Handy–Bessis bounds for the potential 8/r⁴ + 1/r + 0.1r (three dimensions, ℓ = 1)

A particle in three dimensions has H = p² + V(r), with V = 8/r⁴ + 1/r + 0.1r and ħ = 2m = 1. Its angular momentum is ℓ = 1. Bound the lowest level of this sector, E₀.

Bounds, including derived ones, are rounded outwards (lower ones down, upper ones up). Widths and widening factors come from the printed numbers.

The reduced radial function u obeys −u″ + Uu = Eu, with U = 8r⁻⁴ + 2r⁻² + r⁻¹ + 0.1r, and vanishes at the origin faster than any power. The lowest state has no node, so μₜ = ∫rᵗu dr are the moments of a positive measure. For a test function h, (H − E)h = R with
  R = −h″ + (0.1r + r⁻¹ + 2r⁻² + 8r⁻⁴ − E)h.
At E = E₀, ∫Ru dr = 0. Taking h = rᵗ for any integer t gives
  0.1μₜ₊₁ − Eμₜ + μₜ₋₁ − (t + 1)(t − 2)μₜ₋₂ + 8μₜ₋₄ = 0
With μ₀ = 1, in terms of E, μ₁, μ₋₁, μ₂ and μ₋₂,
  μ₋₄ = (10E − μ₁ − 10μ₋₁ − 20μ₋₂)/80
  μ₋₅ = (−1 + 10Eμ₋₁ − 10μ₋₂)/80
  μ₋₃ = (−10 + 10Eμ₁ − 20μ₋₁ − μ₂)/80
  μ₋₆ = (10 + 40E − 4μ₁ − 10Eμ₁ − 28μ₋₁ + μ₂ − 80μ₋₂ + 80Eμ₋₂)/640

Their Hankel matrix must be positive, also when weighted by r. Where that fails, some h has R > 0, which the integral above forbids at E₀. At E = 0.88,
  h = r³ − 30r² + 260r − 464 + 300r⁻¹ + 100r⁻²
  h″ = 6r − 60 + 600r⁻³ + 600r⁻⁴
  R = 0.1r⁴ − 3.88r³ + 53.4r² − 309.2r + 698.32 − 190r⁻¹ − 956r⁻² + 2180r⁻³ − 4112r⁻⁴ + 2400r⁻⁵ + 800r⁻⁶
R is positive for r > 0, with minimum 0.24 at r ≈ 4.95. As h > 0 too, the local energy E + R/h exceeds E, and E₀ > 0.88 (Barta).
At E = 0.9,
  h = r⁴ − 500r² + 5500r − 14000 + 17000r⁻¹ − 10000r⁻² + 3000r⁻³
  h″ = 12r² − 1000 + 34000r⁻³ − 60000r⁻⁴ + 36000r⁻⁵
  R = 0.1r⁵ − 0.9r⁴ − 49r³ + 990r² − 6850r + 19808 − 19300r⁻¹ − 5700r⁻² + 31300r⁻³ − 69000r⁻⁴ + 106000r⁻⁵ − 80000r⁻⁶ + 24000r⁻⁷
R is positive for r > 0, with minimum 14 at r ≈ 4.95. Also h > 0, so E₀ > 0.9.
At E = 1.2,
  h = r⁴ − 60r³ + 1250r² − 10200r + 27300 − 27000r⁻¹ + 10000r⁻² + 1000r⁻³
  h″ = 12r² − 360r + 2500 − 54000r⁻³ + 60000r⁻⁴ + 12000r⁻⁵
  R = 0.1r⁵ − 7.2r⁴ + 198r³ − 2590r² + 16460r − 45652 + 39820r⁻¹ + 25700r⁻² − 72800r⁻³ + 179400r⁻⁴ − 226000r⁻⁵ + 80000r⁻⁶ + 8000r⁻⁷
R is positive for r > 0, with minimum 12 at r ≈ 2.83. Here h changes sign at r ≈ 2.29 and 12.2. Kept only where h < 0, so that hR < 0, the test function is a trial state of energy below E, so E₀ < 1.2.
The table has the best bounds found as more moments are used, each with an exactly checked h. Diagonalization guides the search for E. The interval's width is relative to the first excitation energy in this sector, E₁ − E₀ ≈ 0.296.

moments | matrix size | E₀ | width | seconds
r⁻⁴ to r² | 4 | ≥ 0.78 | — | 0.03
r⁻⁵ to r³ | 5 | ≥ 0.78 | — | 0.04
r⁻⁶ to r⁴ | 6 | ≥ 0.90 | — | 0.05
r⁻⁷ to r⁵ | 7 | [0.920, 1.16] | 0.81 | 0.07
r⁻⁸ to r⁶ | 8 | [0.924, 1.013] | 0.30 | 0.07
r⁻⁹ to r⁷ | 9 | [0.958, 1.013] | 0.19 | 0.09
r⁻¹¹ to r⁹ | 11 | [0.9637, 0.9713] | 0.026 | 0.1
r⁻¹³ to r¹¹ | 13 | [0.9666, 0.96832] | 0.0058 | 0.2
r⁻¹⁵ to r¹³ | 15 | [0.96787, 0.96817] | 0.0010 | 0.3
r⁻¹⁷ to r¹⁵ | 17 | [0.967980, 0.968031] | 1.7×10⁻⁴ | 0.4
r⁻²¹ to r¹⁹ | 21 | [0.9679886, 0.96798997] | 4.6×10⁻⁶ | 0.6

With moments from r⁻¹¹ to r⁹: leaving out the matrix weighted by r widens the interval to [0.947, 1.001], by a factor of 7.1.

Let E* be the lowest level for ℓ = 2. With test functions h,
  R = −h″ + (0.1r + r⁻¹ + 6r⁻² + 8r⁻⁴ − E)h
  0.1μₜ₊₁ − Eμₜ + μₜ₋₁ − (t + 2)(t − 3)μₜ₋₂ + 8μₜ₋₄ = 0
  μ₋₄ = (10E − μ₁ − 10μ₋₁ − 60μ₋₂)/80
  μ₋₅ = (8 − 10Eμ₁ + 60μ₋₁ + 20Eμ₋₁ + μ₂ − 20μ₋₂)/160
  μ₋₃ = (−10 + 10Eμ₁ − 60μ₋₁ − μ₂)/80
At E = 1,
  h = r³ − 30r² + 250r − 240 − 400r⁻¹ + 1000r⁻²
  h″ = 6r − 60 − 800r⁻³ + 6000r⁻⁴
  R = 0.1r⁴ − 4r³ + 56r² − 304r + 330 + 1768r⁻¹ − 3080r⁻² + 1400r⁻³ − 1920r⁻⁴ − 3200r⁻⁵ + 8000r⁻⁶
R is positive for r > 0, with minimum 1.5 at r ≈ 6.02. Also h > 0, so E* > 1.
At E = 1.4,
  h = r⁴ − 70r³ + 1700r² − 16300r + 53200 − 65000r⁻¹ + 30000r⁻² + 4000r⁻³
  h″ = 12r² − 420r + 3400 − 130000r⁻³ + 180000r⁻⁴ + 48000r⁻⁵
  R = 0.1r⁵ − 8.4r⁴ + 269r³ − 4086r² + 29840r − 90472 + 48840r⁻¹ + 226200r⁻² − 366000r⁻³ + 429600r⁻⁴ − 544000r⁻⁵ + 240000r⁻⁶ + 32000r⁻⁷
R is positive for r > 0, with minimum 25 at r ≈ 3.28. Here h changes sign at r ≈ 2.87 and 14.0, so E* < 1.4.
Moments from r⁻²¹ to r¹⁹ put E* in [1.0961761, 1.0961781], and E* − E₀ in [0.12818613, 0.12818950].